Hydrogen in a spherical cavity: hypervirial bounds

In atomic units, H = −½∇² − 1/r acts in the 3D continuum region r < 1.5, with ψ = 0 at r = 1.5. Use moments of the density to locate E, the second level with ℓ = 1, and its force on the wall at r = R = 1.5, meaning −∂E/∂R at fixed potential. Levels are counted within that sector.

Bounds, including intermediate ones, are rounded outwards (lower ones down, upper ones up). Gaps come from the printed numbers.

With r = 1.5x and e = 4.5E, u = r × (radial function) obeys −u″ + Qu = eu, where Q = 2/x² − 3/x. Let ∫u² dx = 1 and w = u′(1)². For g(0) = 0, the commutator with g∂ + ∂g gives ⟨Dg⟩ = g(1)w, where Dg = ½g‴ + 2(e − Q)g′ − Q′g. So
  g = x: w = 2e + 3⟨1/x⟩
  g = x²: w = 4e⟨x⟩ − 4⟨1/x⟩ + 9
  g = x³: w = 6e⟨x²⟩ − 5 + 15⟨x⟩
  g = x⁴: w = 8e⟨x³⟩ + 21⟨x²⟩
  g = x⁵: w = 10e⟨x⁴⟩ + 14⟨x²⟩ + 27⟨x³⟩
  g = x⁶: w = 12e⟨x⁵⟩ + 40⟨x³⟩ + 33⟨x⁴⟩
  g = x⁷: w = 14e⟨x⁶⟩ + 81⟨x⁴⟩ + 39⟨x⁵⟩
  g = x⁸: w = 16e⟨x⁷⟩ + 140⟨x⁵⟩ + 45⟨x⁶⟩
If Dg > 0 inside and g(1) ≤ 0, the two sides have opposite signs, so no level has that e. Dg is linear in e, so checking two energies excludes all between. The windows below are placed knowing the levels, from local-energy bounds.

g = x − 27x³ − 123x⁴ + 864x⁵ − 1582x⁶ + 1192x⁷ − 325x⁸ has g(1) = 0 and
  x·Dg = e(2x − 162x³ − 984x⁴ + 8640x⁵ − 18984x⁶ + 16688x⁷ − 5200x⁸) + 3 + 135x − 405x² + 9513x³ − 39952x⁴ + 44346x⁵ + 988x⁶ − 14625x⁷.
At e = 24 that is 3 + 183x − 405x² + 5625x³ − 63568x⁴ + 251706x⁵ − 454628x⁶ + 385887x⁷ − 124800x⁸, which stays above 1.7 on 0 < x < 1, coming closest near x = 0.71.
At e = 32 that is 3 + 199x − 405x² + 4329x³ − 71440x⁴ + 320826x⁵ − 606500x⁶ + 519391x⁷ − 166400x⁸, which stays above 1.9 on 0 < x < 1, coming closest near x = 0.79.
This excludes 24 ≤ e ≤ 32.

g = 2x − 25x² + 256x³ − 1381x⁴ + 3572x⁵ − 4639x⁶ + 2940x⁷ − 725x⁸ has g(1) = 0 and
  x·Dg = e(4x − 100x² + 1536x³ − 11048x⁴ + 35720x⁵ − 55668x⁶ + 41160x⁷ − 11600x⁸) + 106 − 1505x + 3840x² + 21007x³ − 89116x⁴ + 85053x⁵ + 13160x⁶ − 32625x⁷.
At e = 35 that is 106 − 1365x + 340x² + 74767x³ − 475796x⁴ + 1335253x⁵ − 1935220x⁶ + 1407975x⁷ − 406000x⁸, which stays above 1.2 on 0 < x < 1, coming closest near x = 0.75.
At e = 38 that is 106 − 1353x + 40x² + 79375x³ − 508940x⁴ + 1442413x⁵ − 2102224x⁶ + 1531455x⁷ − 440800x⁸, which stays above 0.57 on 0 < x < 1, coming closest near x = 0.36.
This excludes 35 ≤ e ≤ 38.

Local-energy bounds show that the second level is the only one between e = 38 and 82, with the next Δ ≈ 58.2 higher. For each degree of g, linear programs extend chains of excluded windows inwards from those two values until the steps become small, each aimed part of the way to the known level and checked exactly. On what is left, any g with g(1) = 1 puts w between the extremes of Dg.
degree | new windows | e ≥ | e ≤ | gap/Δ | w ≥ | w ≤ | seconds
4 | 0 | 38 | 82 | 0.76 | – | – | 0.05
6 | 0 | 38 | 82 | 0.76 | – | – | 0.07
8 | 1 | 38 | 82 | 0.76 | – | – | 0.1
10 | 5 | 49 | 82 | 0.57 | – | – | 0.2
12 | 20 | 51.8 | 53.6 | 0.031 | 110.8 | 114.3 | 0.8
14 | 14 | 52.49 | 52.67 | 0.0031 | 112.18 | 112.52 | 0.8
16 | 13 | 52.552 | 52.564 | 2.1e-4 | 112.299 | 112.322 | 1
The best of these give 11.6782 ≤ E ≤ 11.6809, and the force w/(2R³) = w/6.75 lies between 16.6368 and 16.6403.

The eigenfunction has e ≈ 52.6, ⟨1/x⟩ ≈ 2.398, ⟨x⟩ ≈ 0.5370 and ⟨x²⟩ ≈ 0.3465 (uncertified), so the first relation reads w ≈ 105.2 + 7.2 ≈ 112.